Free energy of a spin-1 Heisenberg cluster on a sawtooth ring of 3 triangles

Quantum spins a, b, c, d, e, f of size 1 have H = ΣJ S·S′ = a·b + a·c + a·e + a·f + b·c + c·d + c·e + d·e + e·f. With ħ and Boltzmann's constant 1, bound F = −T ln Z at T = 2.

Bounds are rounded outwards (lower ones down, upper ones up), and the gaps between them come from the printed numbers.

There are 3⁶ = 729 states. With X = S(S + 1) = 2, the means mₙ of Hⁿ over them are m₁ = 0, m₂ = ΣJ²XX′/3 = (9×2²)/3 = 12 and, with four triangles, abc, ace, aef and cde, m₃ = (2/3)ΣΠ(JX) − ΣJ³XX′/6 = (2/3)(4×8) − 36/6 = 46/3. Exact integer traces give the next ones as 392, 12250/9, 520400/27, 958258/9.

Adding angular momenta, (a·b + a·c + b·c) ≥ −3, (a·e + a·f + e·f) ≥ −3 and (c·d + c·e + d·e) ≥ −3, so H ≥ −9. Parallel spins give the ceiling 9.

Z/729 is the mean over the spectrum of φ(x) = exp(−(1/2)x), whose derivatives alternate in sign. A Gauss, Radau or Lobatto rule replaces the spectrum by a few weighted nodes with the same first K moments. It fixes none, one or both of those two ends as nodes, and the others are the roots of an orthogonal polynomial. By Hermite's remainder it overestimates Z if it has a node at −9, and otherwise underestimates it.
K = 2: Radau gives (4/31) φ(−9) + (27/31) φ(4/3) ≈ 11.615 + 0.447, so F ≥ −18.164.
   Radau gives (27/31) φ(−4/3) + (4/31) φ(9) ≈ 1.6964 + 0.0014, so F ≤ −14.242.
K = 3: Lobatto gives (5/79) φ(−9) + 0.8524 φ(−2/9) + (7/83) φ(9) ≈ 5.697 + 0.953 + 0.001, so F ≥ −16.973.
   Gauss, from the roots of 18x² − 23x − 216, gives 0.5907 φ(−2.884) + 0.4093 φ(4.161) ≈ 2.498 + 0.051, so F ≤ −15.054.
K = 4: Radau, from the roots of 621x² − 2115x − 5690, gives 0.0276844 φ(−9) + 0.68866 φ(−1.7702) + 0.2837 φ(5.176) ≈ 2.4921 + 1.6688 + 0.0213, so F ≥ −16.046.
   Radau, from the roots of 3105x² + 5283x − 24926, gives 0.40863 φ(−3.8090) + 0.54638 φ(2.1076) + 0.04499 φ(9) ≈ 2.7444 + 0.1905 + 0.0005, so F ≤ −15.337.
K = 5: Lobatto, from the roots of 134274x² − 2277x − 1129186, gives 0.01312 φ(−9) + 0.51273 φ(−2.8915) + 0.4378 φ(2.908) + 0.03639 φ(9) ≈ 1.181 + 2.177 + 0.102 + 0.0004, so F ≥ −15.667.
   Gauss, from the roots of x³ − 2.96060x² − 28.8837x + 20.1938, gives 0.28454 φ(−4.4844) + 0.5845 φ(0.6641) + 0.13093 φ(6.781) ≈ 2.679 + 0.419 + 0.004, so F ≤ −15.447.
K = 6: Radau, from the roots of x³ − 5.126x² − 21.51x + 40.04, gives 0.006748 φ(−9) + 0.3825 φ(−3.679) + 0.5148 φ(1.487) + 0.09596 φ(7.318) ≈ 0.607 + 2.407 + 0.245 + 0.002, so F ≥ −15.548.
   Radau, from the roots of x³ + 1.3102x² − 21.617x − 14.091, gives 0.1929 φ(−5.043) + 0.5350 φ(−0.6392) + 0.2450 φ(4.372) + 0.02708 φ(9) ≈ 2.401 + 0.736 + 0.028 + 0.0003, so F ≤ −15.487.

Twenty traces took 0.4 s. Gaps are relative to −T ln 729 − F, which is 2.32 at the last row's midpoint, and K = 11 is skipped.
K | F ≥ | F ≤ | gap
6 | −15.548 | −15.487 | 2.6%
7 | −15.511 | −15.497 | 0.60%
8 | −15.5035 | −15.5005 | 0.13%
9 | −15.50157 | −15.50104 | 0.023%
10 | −15.501286 | −15.501185 | 0.0044%
12 | −15.5012079 | −15.5012056 | 9.9×10⁻⁵%
For the lower bound at K = 6, the bond-by-bond floor −18 gives −15.872, and the floor −7.02 from a certified diagonalization gives −15.523.

The susceptibility has χT = tr M²e^(−H/T)/Z, with M = ΣSᶻ. The same rules bound that trace, on the spectrum weighted by M², and it is divided by the opposite bound on Z. The mean of M² over all states is ΣX/3 = 4, that of M²H is (2/9)ΣJXX′ = 8, and higher powers of H give 620/9, 3304/9, 28220/9, 1825688/81. With K = 12:
T | F ≥ | F ≤ | χT ≥ | χT ≤
8 | −53.442 | −53.441 | 3.154 | 3.155
4 | −27.694 | −27.693 | 2.565 | 2.566
2 | −15.502 | −15.501 | 1.863 | 1.864
1 | −10.175 | −10.173 | 1.253 | 1.259
1/2 | −8.22 | −8.06 | 0.59 | 1.32